Gap of a frustration-free condensate with 4 modes

N bosons with annihilators a, b, c, d have the Hamiltonian H/N, where H = B₁†B₁ + B₂†B₂ + B₃†B₃ + B₄†B₄ + B₅†B₅ + B₆†B₆ + B₇†B₇ and
B₁ = a² − 4b²
B₂ = ab − 2b²
B₃ = ac − ad
B₄ = ac − 2bc
B₅ = ad − 2bc
B₆ = c² − cd
B₇ = c² − d²
Bound the least nonzero level Δ as N → ∞.

All bounds are rounded outwards (lower ones down, upper ones up). The percentage width comes from the printed bounds.

H is a sum of positive terms hᵢⱼ, one for each pair of particles. On monomials in the creation operators it acts by differentiation, and is an integer matrix. It conserves n(c) + n(d). Two particles: H = [[2,0,−8], [0,1,−4], [−8,−2,40]] on a²,ab,b²; H = [[2,−1,−2], [−1,2,−2], [−2,−2,8]] on ac,ad,bc; H = [[4,−1,−2], [−2,1,0], [−2,0,2]] on c²,cd,d²; and H = 0 on any other pair. So a pair term has norm at most 41.804.

Upper bounds. A condensate φ on which every B vanishes has zero energy. Move one boson to an eigenvector of the weighted sum of ∇B∇Bᵀ/|φ|². That state is an eigenstate of H/N up to an error of order 1/√N, so each nonzero eigenvalue x is at least Δ. A search for condensates with low x gave these examples. By amplitudes a:b:c:d,
2:1:0:0 has [[17,−34,0,0], [−34,68,0,0], [0,0,8,−8], [0,0,−8,8]]/5, x²(5x − 16)(x − 17) = 0, so Δ ≤ 16/5.
0:0:1:1 has [[2,−4,0,0], [−4,8,0,0], [0,0,5,−5], [0,0,−5,5]]/2, x²(x − 5)² = 0, so Δ ≤ 5.
12:6:1:1 has [[614,−1228,−12,12], [−1228,2456,24,−24], [−12,24,293,−293], [12,−24,−293,293]]/182, x²(8281x² − 166348x + 449395) = 0, so Δ ≤ 3.217.
2:1:1:1 has [[19,−38,−2,2], [−38,76,4,−4], [−2,4,13,−13], [2,−4,−13,13]]/7, x²(49x² − 847x + 2430) = 0, so Δ ≤ 3.633.
2:1:2:2 has [[25,−50,−4,4], [−50,100,8,−8], [−4,8,28,−28], [4,−8,−28,28]]/13, x²(169x² − 2353x + 6840) = 0, so Δ ≤ 4.135.

Lower bounds. H² sums products of pair terms that coincide (≥ 0), share one particle (T) or are disjoint (R ≥ 0). If T + tR ≥ κH for n particles and some fixed t, averaging over the n-subsets of N particles gives T + tR(n − 3)/(N − 3) ≥ κH(N − 2)/(n − 2). For large N the left side is at most H², so Δ ≥ κ/(n − 2). For n = 3, κ is the least generalized eigenvalue away from the zero mode. On the classes of connected states on which H acts:
a³,a²b,ab²,b³: H = [[6,0,−8,0], [0,4,−4,−24], [−24,−4,42,−12], [0,−8,−4,120]], T = [[24,0,−48,96], [0,138,44,−1920], [−144,44,330,−1356], [96,−640,−452,9624]], 6κ³ − 531κ² + 3969κ − 3860 = 0, κ = 1.146
a²c,a²d,abc,abd,b²c,b²d: H = [[6,−2,−2,0,−8,0], [−2,6,−2,0,0,−8], [−4,−4,11,−1,−8,0], [0,0,−1,3,−4,−4], [−8,0,−4,−2,56,0], [0,−8,0,−2,0,40]], T = [[26,−16,4,18,−144,16], [−16,26,−12,2,32,−32], [8,−24,80,2,−300,36], [36,4,2,8,−192,−8], [−144,32,−150,−96,1424,8], [16,−32,18,−4,8,0]], 376κ⁵ − 11806κ⁴ + 35441κ³ + 277560κ² − 724011κ − 1428600 = 0, κ = −4.097
ac²,acd,ad²,bc²,bcd,bd²: H = [[8,−2,−2,−4,0,0], [−4,5,−2,−4,−2,0], [−2,−1,6,0,−2,0], [−4,−2,0,20,−1,−2], [0,−2,−4,−2,9,0], [0,0,0,−2,0,2]], T = [[52,−11,−12,−68,12,8], [−22,26,−10,−44,−2,8], [−12,−5,24,16,−10,0], [−68,−22,16,264,−20,−32], [24,−2,−20,−40,20,0], [8,4,0,−32,0,0]], 159κ⁵ − 3484κ⁴ + 19227κ³ − 9002κ² − 120980κ + 132288 = 0, κ = −2.349
c³,c²d,cd²,d³: H = [[12,−2,−2,0], [−6,6,−2,−6], [−6,−2,4,0], [0,−2,0,6]], T = [[102,−22,−16,12], [−66,36,−2,−36], [−48,−2,18,0], [12,−12,0,24]], 3κ³ − 48κ² + 225κ − 320 = 0, κ = 2.818
That proves nothing.
For n = 4, t = 1, κ is the least generalized eigenvalue away from the zero mode. On the classes of connected states on which H acts:
a⁴,a³b,a²b²,ab³,b⁴: H = [[12,0,−8,0,0], [0,9,−4,−24,0], [−48,−6,46,−12,−48], [0,−24,−8,123,−24], [0,0,−8,−6,240]], T + R = [[120,0,−128,96,384], [0,450,72,−2112,768], [−768,108,1228,−1152,−11424], [384,−2112,−768,10902,−7344], [384,192,−1904,−1836,48096]], κ = 3.541
the 8 states connected to a³c: κ = −1.013
the 9 states connected to a²c²: κ = −1.292
the 8 states connected to ac³: κ = 0.8817
c⁴,c³d,c²d²,cd³,d⁴: H = [[24,−3,−2,0,0], [−12,15,−4,−6,0], [−12,−6,10,−3,−12], [0,−6,−2,9,0], [0,0,−2,0,12]], T + R = [[504,−90,−44,24,24], [−360,246,−48,−96,48], [−264,−72,136,−18,−192], [96,−96,−12,90,0], [24,12,−32,0,120]], 19κ⁴ − 1010κ³ + 18792κ² − 145512κ + 399056 = 0, κ = 7.104
That proves nothing.

Lower bounds on Δ as n grows. Knabe's version uses only the n-particle gap ε and the pair term's norm, and the other columns are κ/(n − 2):
n | largest matrix | gap ε of H ≥ | Knabe (ε − 41.804)/(n − 2) | t = 0 | t = 1 | t = 100 | seconds
3 | 6 | 1.879 | none | fails (≈ −4.1) | fails (≈ −4.1) | fails (≈ −4.1) | 0.03
4 | 9 | 5.489 | none | fails (≈ −1.1) | fails (≈ −0.65) | 0.906 | 0.05
5 | 12 | 9.717 | none | fails (≈ −0.30) | 0.768 | 2.53 | 0.06
7 | 20 | 18.56 | none | 0.570 | 2.25 | 2.84 | 0.09
10 | 36 | 28.4 | none | 1.57 | 2.89 | 2.99 | 0.1
15 | 72 | 44.45 | 0.203 | 1.72 | 3.04 | 3.07 | 0.4
25 | 182 | 76.47 | 1.50 | 1.82 | 3.122 | 3.130 | 2

So 3.130 ≤ Δ ≤ 16/5, a width of 2.2% of the upper bound. A worst state (uncertified) at n = 25, t = 100 has mean composition 77:19:2:2%, against 80:20:0:0% for the best condensate above.